Boundary terms in a cluster bound for the extended Hubbard model on a chain with triangles and four sites per cell at n = 1

Spin-½ electrons move on an infinite one-dimensional lattice with sites A, B, C and D in each cell. Each cell's bonds, with the far end's cell offset in brackets, are of four types:
  α: A–B, A–D
  β: A–C, C–A(1)
  γ: B–D
  δ: C–C(1)
Coordination numbers are 4 for A and C, and 2 for B and D.

  H = Σ_bonds [−t T_ij + V q_i q_j] + Σ_sites (U/2) q_i²,

with T_ij = Σ_σ (c†_iσ c_jσ + h.c.) and q_i = n_i − 1. Here t = 1, V = −0.5 and U = 4. There is n = 1 electron per site, and e is the ground-state energy per site.

Take the cluster A0 C0 A1 B1 C1 D1, with sites numbered 1 to 6 in that order. Sites are named by position, so B1 is site B of cell 1. Which equalities between the means of equivalent operators raise its lower bound on e most, starting from equal weights?

Bounds are rounded outwards (lower ones down, upper ones up). Gaps and percentages come from the printed numbers.

Averaging a ground state over the lattice's symmetries keeps its energy and gives equivalent terms equal means. The equivalent sites are B ~ D. So if a cluster operator h has the same total coefficient, for each type of term, as one cell of H − μ Σ q_i, then 4e = ⟨h⟩, which is at least the lowest level λ of h over all sectors of particle number and Sᶻ. Each bound has its own best μ, and a cluster's means refer to a mixture of the lowest states of h with the right density. The cluster has the bonds α 34 36, β 12 23 35, γ 46, δ 25. Equal weights give
  h = −(T_25 + T_34 + T_36 + T_46) − (2/3)(T_12 + T_23 + T_35) + (q_1² + q_2² + q_3² + q_5²) + 2(q_4² + q_6²) − 0.5(q_2 q_5 + q_3 q_4 + q_3 q_6 + q_4 q_6) − (1/3)(q_1 q_2 + q_2 q_3 + q_3 q_5) − μ[0.5(q_1 + q_2 + q_3 + q_5) + (q_4 + q_6)],
and e ≥ −0.7898 at μ ≈ 0.71. The largest sector has 400 states. Some of the means that should agree are (uncertified)
  q_1² 0.229, q_3² 0.329;
  T_12 1.149, T_23 0.480, T_35 1.022;
  q_1 q_2 −0.112, q_2 q_3 −0.042, q_3 q_5 −0.095;
  q_1 0.134, q_3 −0.110;
  q_2 0.007, q_5 −0.031.

Upper bounds come from trial states. Uncorrelated sites, filled at random so as to minimize just the on-site terms, have energy 0. A Hartree–Fock state (local spins up to 0.42, a net spin of 0.05 per site) gives e ≤ −0.4846. Matrix-product states of bond dimension 16, 40 and 100 give e ≤ −0.6316, −0.6387 and −0.6400. A gap is the distance from a lower bound to −0.6400, relative to the energy 0.6400 gained over the uncorrelated sites.

If operators F and G are equivalent in the lattice, a multiple of F − G may be added to h, and the best one forces ⟨F⟩ = ⟨G⟩. Below, operators are averaged over the permutations generated by (4 6). We write S_i for the spin at i, X_ij = Σ_σ (c†_iσ c_jσ + h.c.)(n_i,−σ − ½) and Y_ij = Σ_σ (c†_iσ c_jσ + h.c.)(n_i,−σ − n_j,−σ)². For the five types of operator whose means disagree most, among simple ones on up to three orbitals, imposing just the most violated relation gives
  T_12 − T_23, with mean 0.669: e ≥ −0.7836;
  Y_12 − Y_23, with mean 0.647: e ≥ −0.7809;
  S_2·S_3 − S_1·S_2, with mean 0.307: e ≥ −0.7800;
  q_1 T_23 − q_3 T_12, with mean 0.268: e ≥ −0.7820;
  q_1 − q_3, with mean 0.244: e ≥ −0.7797.
Each step below makes such trials and keeps the best, reoptimizing all coefficients. An arrow is a translation, and ~ another symmetry.
step | F | G | their sites | ⟨F⟩, ⟨G⟩ before | both after | lower bound | its rise as a share of the starting gap
1 | q_1 | q_3 | A0 → A1 | 0.134, −0.110 | −0.049 | −0.7797 | 6.7%
2 | q_3² T_12 | q_1² T_23 | A1 A0 C0 ~ A0 C0 A1 | 0.256, 0.049 | 0.193 | −0.7597 | 13%
3 | X_31 | X_13 | A1 A0 ~ A0 A1 | 0.138, −0.194 | 0.014 | −0.7520 | 5.1%
4 | q_3² | q_1² | A1 → A0 | 0.297, 0.139 | 0.261 | −0.7428 | 6.1%
5 | T_12 | T_23 | A0 C0 ~ C0 A1 | 0.921, 0.566 | 0.758 | −0.7292 | 9.1%
6 | T_12 | T_35 | A0 C0 → A1 C1 | 0.758, 0.582 | 0.681 | −0.7265 | 1.8%
7 | X_35 | X_12 | A1 C1 → A0 C0 | 0.023, −0.058 | 0.013 | −0.7253 | 0.8%
8 | T_24 | T_45 | C0 B1 ~ B1 C1 | −0.252, −0.335 | −0.292 | −0.7242 | 0.7%
9 | q_1 T_23 | q_3 T_12 | A0 C0 A1 ~ A1 A0 C0 | 0.021, −0.032 | −0.020 | −0.7235 | 0.5%
10 | q_2² | q_5² | C0 → C1 | 0.329, 0.306 | 0.321 | −0.7230 | 0.3%
11 | q_2 | q_5 | C0 → C1 | −0.063, −0.110 | −0.081 | −0.7224 | 0.4%
12 | q_1 q_2 | q_3 q_5 | A0 C0 → A1 C1 | −0.029, −0.046 | −0.041 | −0.7219 | 0.3%

At step 2 the largest mismatch, 0.268 between Y_12 and Y_23, would have gained 0.0046, against 0.0200 for the one kept. Steps 2, 3, 7, 8 and 9 bring in operators that h did not contain. Rounded to three decimals, the final certificate, at μ = 0.56, adds to h
  0.34(q_1 − q_3) − 0.106(q_3² T_12 − q_1² T_23) + 0.04(X_31 − X_13) + 1.002(q_3² − q_1²) + 0.313(T_12 − T_23) + 0.031(T_12 − T_35) + 0.196(X_35 − X_12) + 0.146(T_24 − T_45) + 0.11(q_1 T_23 − q_3 T_12) + 0.305(q_2² − q_5²) + 0.117(q_2 − q_5) + 0.263(q_1 q_2 − q_3 q_5).
With 0, 1, 2, … electrons the lowest levels are about 7.24, 3.73, 0.58, −1.26, −2.888, −2.887, −2.887, −2.887, −2.28, −1.59, −0.38, 1.32, 2.76. The proved minimum gives e ≥ −2.8876/4 = −0.7219.

Optimizing the weights of H's terms imposes 8 relations and gives −0.7271. Whole families, with P_ij = c†_i↑ c†_i↓ c_j↓ c_j↑ + h.c., S_ij = ½ c†_i σ c_j + h.c. (σ being the Pauli matrices) and R_kij = c†_k↑ c†_k↓ (c_i↓ c_j↑ + c_j↓ c_i↑) + h.c., add to that:
family | more relations | lower bound | share of that gap closed
+ S_k·S_ij | 8 | −0.7244 | 3.1%
+ q_k² T_ij | 8 | −0.7246 | 2.9%
+ X_ij | 8 | −0.7248 | 2.6%
+ q_k T_ij | 8 | −0.7250 | 2.4%
+ q_k S_i·S_j | 8 | −0.7254 | 2.0%
+ T_ij | 1 | −0.7255 | 1.8%
+ R_kij | 8 | −0.7257 | 1.6%
+ Y_ij | 3 | −0.7257 | 1.6%
+ q_k² S_i·S_j | 8 | −0.7258 | 1.5%
+ S_i·S_j | 3 | −0.7259 | 1.4%
+ q_i q_j² | 8 | −0.7259 | 1.4%
+ q_k q_i q_j | 2 | −0.7269 | 0.2%
+ P_ij | 3 | −0.7270 | 0.1%
+ q_i² q_j² | 3 | −0.7270 | 0.1%
+ the families on up to two orbitals together | 30 | −0.7213 | 6.7%
+ the families on up to three orbitals together | 80 | −0.7201 | 8.0%
The first eight families' largest mismatches at the optimized weights are S_3·S_12 0.046 against S_1·S_23 −0.017; q_1² T_23 0.233 against q_3² T_12 0.185; X_31 0.047 against X_13 −0.029; q_1 T_23 0.026 against q_3 T_12 −0.011; q_5 S_4·S_6 0.029 against q_2 S_4·S_6 0.007; T_24 −0.247 against T_45 −0.340; R_245 −0.068 against R_524 −0.096; Y_24 −0.136 against Y_45 −0.196.
The family q_i q_j, with one relation, gains next to nothing alone and has no row. The last row took 4 s from a warm start, and the twelve chosen relations reach 97% of its gain over their starting point.

The gap 0.0801 of the best bound splits among the terms of H by the difference of their uncertified means:
term | coefficient per site | mean in the bound | in the best trial state | part of the gap
q_i² on A | 0.5 | 0.283 | 0.284 | 0.001
q_i² on B and D | 1 | 0.174 | 0.173 | −0.001
q_i² on C | 0.5 | 0.321 | 0.313 | −0.004
T_ij on α bonds | −0.5 | 0.932 | 0.452 | 0.240
q_i q_j on α bonds | −0.25 | −0.082 | −0.029 | −0.013
T_ij on β bonds | −0.5 | 0.666 | 0.885 | −0.110
q_i q_j on β bonds | −0.25 | −0.043 | −0.060 | 0.004
T_ij on γ bonds | −0.25 | 0.398 | 1.270 | −0.218
q_i q_j on γ bonds | −0.125 | −0.028 | −0.112 | 0.011
T_ij on δ bonds | −0.25 | 1.410 | 0.668 | 0.186
q_i q_j on δ bonds | −0.125 | −0.164 | −0.040 | −0.016

Result: −0.7201 ≤ e ≤ −0.6400, a gap of 13%. The lower bound comes from adding the families on up to three orbitals together, by a separate certificate that is not shown. The best mean-field energy found, −0.4846, is too high by 0.1554 to 0.2355.